Casimir bounds for spins 2 on a centred wheel with 6 spokes

All 7 sites have spin s = 2. H = Σ J Sᵢ·Sⱼ over 12 bonds:
J = 1 on 1–2, 1–6, 1–7, 2–3, 2–7, 3–4, 3–7, 4–5, 4–7, 5–6, 5–7, 6–7
Bound E₀, the lowest of its 78,125 energies, by splitting H into solvable pieces.

Bounds are rounded outwards (lower ones down, upper ones up). Gaps, the slack and its shares come from the printed numbers.

If H is a sum of pieces, E₀ is at least the sum of their lowest eigenvalues. S(A) sums the spins on the sites A, so S(A)² = Σ s(s+1) + 2Σ Sᵢ·Sⱼ. Two such spins of sizes a and b, coupled to c (written a ⊗ b → c), have S(A)·S(B) = [c(c+1) − a(a+1) − b(b+1)]/2. Images are under the 12 symmetries generated by (2 6)(3 5) and (1 2 3 4 5 6).

Minimizing each bond, E₀ ≥ −12×2×(2 + 1) = −72. That would need S₇·S(1…6) = −6×6 = −36, below its minimum −26.

A star is a site with some of its neighbours. A linear program shares the couplings among stars:
  0.5 S₇·S(1…6) ≥ −0.5×2×(12 + 1) = −13
  0.5 S₁·S(2,6,7) ≥ −0.5×2×(6 + 1) = −7; likewise S₂·S(1,3,7), S₃·S(2,4,7), S₄·S(3,5,7), S₅·S(4,6,7) and S₆·S(1,5,7)
Pairs in several pieces get their full J: 2×0.5 = 1 on 1–2, 1–7 (and pairs equivalent by symmetry). So E₀ ≥ −13 − 6×7 = −55. No weights do better: ⟨Sᵢ·Sⱼ⟩ = −29/6 on 1–2, 1–6, 2–3, 3–4, 4–5, 5–6; −13/3 on 1–7, 2–7, 3–7, 4–7, 5–7, 6–7 obeys all such inequalities at this energy. But it makes S(1,2,7)² = 18 + 2×(−29/6 − 2×13/3) = −9, below its minimum 0.

Adding triangles:
  0.25 S₁·S(2,6) ≥ −0.25×2×(4 + 1) = −2.5; likewise S₂·S(1,3), S₃·S(2,4), S₄·S(3,5), S₅·S(4,6) and S₆·S(1,5)
  0.25 S(1,2,7)² ≥ 0; likewise S(1,6,7)², S(2,3,7)², S(3,4,7)², S(4,5,7)² and S(5,6,7)²
Pairs in several pieces get their full J: 0.5 + 2×0.25 = 1 on 1–2; 2×0.5 = 1 on 1–7 (and pairs equivalent by symmetry). Subtract the squares' s(s+1) terms, 4.5×6 = 27. So E₀ ≥ −6×2.5 − 27 = −42. Bicliques such as S(1,3)·S(2,7) gain nothing.

S(A)², S(B)² and S(A)·S(B) commute, so mixed pieces are solvable too, bonded or not:
  S₇·S(1…6) + 0.3 S(1…6)² is least at 2 ⊗ 3 → 1: (−8) + 0.3×12 = −4.4
  −0.3 S₁·S(3,4,5) + 0.1 S(3,4,5)² is least at 2 ⊗ 3 → 5: −0.3×6 + 0.1×12 = −0.6 [6 images]
  −0.2 S₁·S₃ ≥ −0.2×2×2 = −0.8; likewise S₁·S₅, S₂·S₄, S₂·S₆, S₃·S₅ and S₄·S₆
Pairs in several pieces get their full J: 0.6 + 2×0.2 = 1 on 1–2; 0.6 + 0.2 − 0.2 − 2×0.3 = 0 on 1–3; 0.6 − 2×0.3 = 0 on 1–4 (and pairs equivalent by symmetry). Subtract the squares' s(s+1) terms, 3.6×6 = 21.6. So E₀ ≥ −4.4 − 6×0.6 − 6×0.8 − 21.6 = −34.4.

Any state's mean energy bounds E₀ from above. A collinear state with 2, 4, 6 down frustrates 1–7, 3–7, 5–7 and gives −9×4 + 3×4 = −24. In a coupled state Sᵢ acts as gᵢS(A) (projection theorem), with g = 1 at first. Joining A to B adds the energy K times the product S(A)·S(B), where K = Σ J gᵢgⱼ over the bonds between them:
  Align S(1,3,5) to 6: g = 1/3.
  Align S(2,4,6) to 6: g = 1/3.
  S(1,3,5) with S₇, 6 ⊗ 2 → 6: product (42 − 42 − 6)/2 = −3, K = 3×1×(1/3) = 1, energy −3; g scales by (42 − 3)/42 = 13/14 and 1/14.
  S(1,3,5,7) with S(2,4,6), 6 ⊗ 6 → 0: product (0 − 42 − 42)/2 = −42, K = 6×1×(13/42)×(1/3) + 3×1×(1/14)×(1/3) = 29/42, energy −29.
So E₀ ≤ −3 − 29 = −32, with S = 0.

method | certified E₀ | relative gap to −33.073
12 bonds | ≥ −72.000 | 118%
+ 81 stars | ≥ −55.000 | 66%
+ 6 triangles | ≥ −42.000 | 27%
+ 6 bicliques | ≥ −42.000 | 27%
13 pieces as above | ≥ −34.400 | 4.0%
SDP, ⟨O†O⟩ ≥ 0 for O linear in the spins (4 moments, <0.1 s) | ≥ −40.501 | 22%
SDP, O quadratic (34 moments, <0.1 s) | ≥ −33.265 | 0.58%
collinear | ≤ −24.000 | 27%
coupled | ≤ −32.000 | 3.2%
diagonalization (blocks ≤ 1260, 2 s) | −33.074 to −33.073 | 0

Uncertified ⟨Sᵢ·Sⱼ⟩, averaged over images, in the ground state (coupled state in brackets): −4.51 (−4.33) on 1–2, −1.00 (−1.00) on 1–7. The last split's slack, −33.073 + 34.4 = 1.327, divides among its pieces by how far their means in that state (from unrounded correlations) exceed their minima:
piece | mean | minimum | share with images
−0.3 S₁·S(3,4,5) + 0.1 S(3,4,5)² | −0.467 | −0.6 | 60%
−0.2 S₁·S₃ | −0.745 | −0.8 | 25%
S₇·S(1…6) + 0.3 S(1…6)² | −4.20 | −4.4 | 15%

Diagonalization finds S = 0 for the ground state. It puts other total spins, led by 1, above −32.986, so at least 0.087 higher.